Inner projections for two charged anyons with statistics parameter 1/2 in a trap

Two anyons in a plane gain the phase exp(iπα), α = 1/2, on exchange, and their wavefunction vanishes at contact. They have H = ½(p₁² + p₂² + r₁² + r₂²) + V in oscillator units, with V = 10/r at distance r. E is the second level with relative angular momentum −2 + α and an unexcited centre of mass.

Bounds are rounded outwards (lower ones down, upper ones up). Gaps come from the printed numbers.

Write the state as f(r) times the free r^(3/2) exp(−r²/4). On f, H = 7/2 + K + V, and means ⟨…⟩ have the weight r⁴ exp(−r²/2). Here Krᵏ = k rᵏ − k(k + 3) rᵏ⁻², so Kr = −4/r + r, Kr² = −10 + 2r² and Kr³ = −18r + 3r³. Its levels are 0, 2, 4, 6, 8, … ⟨Krᵏ⟩ = 0 and ⟨r⟩ = μ = (8/3)√(2/π) ≈ 2.127692 give ⟨r⁻¹⟩ = (1/4)μ, ⟨r²⟩ = 5, ⟨r³⟩ = 6μ, ⟨r⁴⟩ = 35, ⟨r⁵⟩ = 48μ, ⟨r⁶⟩ = 315 and ⟨r⁷⟩ = 480μ.

Schwarz's inequality gives V ≥ |g⟩⟨g|/⟨g²/V⟩ for any g. Choosing g = (K − ε)f makes this weaker repulsion solvable: it lifts as many of K's levels above ε as the quadratic form G = ⟨fg⟩ + ⟨g²/V⟩ has negative directions. Try f = 1 − (1/5)r², with Kf = 2 − (2/5)r² and 1/V = r/10:
⟨f²⟩ = ⟨1 − (2/5)r² + (1/25)r⁴⟩ = 1 − 2 + 7/5 = 2/5
⟨rf²⟩ = ⟨r − (2/5)r³ + (1/25)r⁵⟩ = μ − (12/5)μ + (48/25)μ = (13/25)μ.
So G ≈ 0.11064(ε − 2)² − 0.40000(ε − 2), negative from 2.000 to 5.615. K's next level is 4, so this proves only E − 7/2 ≥ 4.

At ε = 5.999, two of three levels must be lifted:
f = 1 + 0.95r − 1.1r² + 0.21r³
g = −3.8/r + 5.001 − 8.52905r + 4.3989r² − 0.62979r³
⟨fg⟩ ≈ −0.8529
⟨g²/V⟩ ≈ 0.4954;
f = 1 + 4.1r − 7.9r² + 2.1r³
g = −16.4/r + 73.001 − 58.2959r + 31.5921r² − 6.2979r³
⟨fg⟩ ≈ ⟨−16.4/r + 5.761 + 370.5682r − 818.56899r² + 737.06942r³ − 397.82037r⁴ + 116.09682r⁵ − 13.22559r⁶⟩ ≈ −130.707
⟨g²/V⟩ ≈ ⟨26.896/r − 239.44328 + 724.12515r − 954.75389r² + 821.74929r³ − 460.28858r⁴ + 173.23443r⁵ − 39.792777r⁶ + 3.9663544r⁷⟩ ≈ 130.666.
G ≈ [[−0.3575, −0.0303], [−0.0303, −0.041]] is negative definite, so E − 7/2 ≥ 5.999. Bazley's projection on 2, 3, 4, 8 and 16 of K's eigenfunctions gives 4.198, 6.0000, 6.00438, 6.004436 and 6.004473.

Building f from the first n of 1, r, r², …, with Rayleigh–Ritz in the same, encloses E − 7/2. Gaps are relative to V's shift of this level, about 4.00.
n | lower | upper | gap | time
3 | 4.19 | 6.53 | 59% | 10 ms
4 | 5.999 | 6.060 | 1.5% | 10 ms
6 | 5.9999 | 6.0046 | 0.12% | 20 ms
8 | 6.00449863164 | 6.00449863165 | 2.5×10⁻¹⁰% | 30 ms
So 9.50449863164 ≤ E ≤ 9.50449863165.